Frustrating spins 1 on a Möbius ladder with 4 rungs

All 8 sites have spin s = 1. H = Σ J Sᵢ·Sⱼ over 12 bonds:
J = 2 on 1–2, 2–3, 3–4, 4–5, 6–7, 7–8
J = 1 on 2–6, 3–7, 4–8
J = x on 1–5, 1–8, 5–6
As x rises from 0, bound the first point x* at which the ground state's total spin changes.

Bounds are rounded outwards (lower ones down, upper ones up), and the intercepts and slopes of the states' lines are rounded up. Percentages come from the printed bounds.

Write H = A + xB. For x ≤ 0, Lieb–Mattis applies to the sublattices {1,3,5,6,8} and {2,4,7}, of spins 5×1 = 5 and 3×1 = 3, so S = 2. Let E be the lowest energy with S = 2, and F that of the other 8 sectors. Certified diagonalization (<0.1 s) gives, at x = 0:
S | multiplets | energy ≥ | slope ⟨B⟩ ≤
0 | 91 | −16.966 | −2.523
1 | 232 | −18.506 | −0.884
2 | 280 | −19.846 | 2.360
3 | 238 | −16.597 | 2.563
4 | 154 | −12.414 | 2.710
5 | 76 | −7.280 | 2.816
The 3 sectors left out have energy ≥ −1.073.

Split B into solvable pieces, with S(…) summing spins:
  0.5 S₁·S(5,8) ≥ −0.5×1×(2 + 1) = −1.5; likewise S₅·S(1,6)
  0.5 S₁·S₈ ≥ −0.5×1×(1 + 1) = −1; likewise S₅·S₆
Pairs in several pieces get their full J: 2×0.5 = 1 on 1–5, 1–8 (and pairs equivalent by symmetry). So B ≥ −2×1.5 − 2×1 = −5. By Weyl, F ≥ −18.506 − 5x while E's state at x = 0 gives E ≤ −19.845 + 2.36x, so x* ≥ 1.339/7.36 ≥ 0.181.

E and F are concave, so they lie above their chords and below their states' lines ⟨A⟩ + x⟨B⟩. The spin holds while one of E's lines is under F's chords, and has changed once one of F's lines is under E's chords. A coarse scan first finds the spin changed at x = 0.5, so start there.
x = 0.5: E ≥ −18.751 with line −19.738 + 1.978x, and F ≥ −19.022 (S = 1) with line −18.438 − 1.165x.
  −19.738 + 1.978x minus F's chord is −1.232 at 0 and 0.273 at 0.5, so x* ≥ 0.5×1.232/1.505 ≥ 0.409.
  −18.438 − 1.165x minus E's chord is 1.408 at 0 and −0.2695 at 0.5, so x* ≤ 0.5×1.408/1.6775 ≤ 0.420.
x = 0.415: E ≥ −18.9219 with line −19.7781 + 2.0633x, and F ≥ −18.924 (S = 1) with line −18.4587 − 1.1211x.
  −19.7781 + 2.0633x minus F's chord is −1.2721 at 0 and 0.0021695 at 0.415, so x* ≥ 0.415×1.2721/1.2742695 ≥ 0.4142.
  −18.4587 − 1.1211x minus E's chord is 1.3873 at 0 and −0.0020565 at 0.415, so x* ≤ 0.415×1.3873/1.3893565 ≤ 0.4144.

So 0.4142 ≤ x* ≤ 0.4144. The width is 0.048% of the lower end, and Weyl's bound reached 44% of that end. To first order in x, S = 1 would cross at (−18.506 + 19.846)/(2.36 + 0.884) ≈ 0.413. Classical spins start to cant near 0.328. Further diagonalization finds a ground state with S = 1 at x = 0.416 and 0.5; S = 0 at x = 1, 1.5, 2 and 3; S = 1 at x = 5 and 10.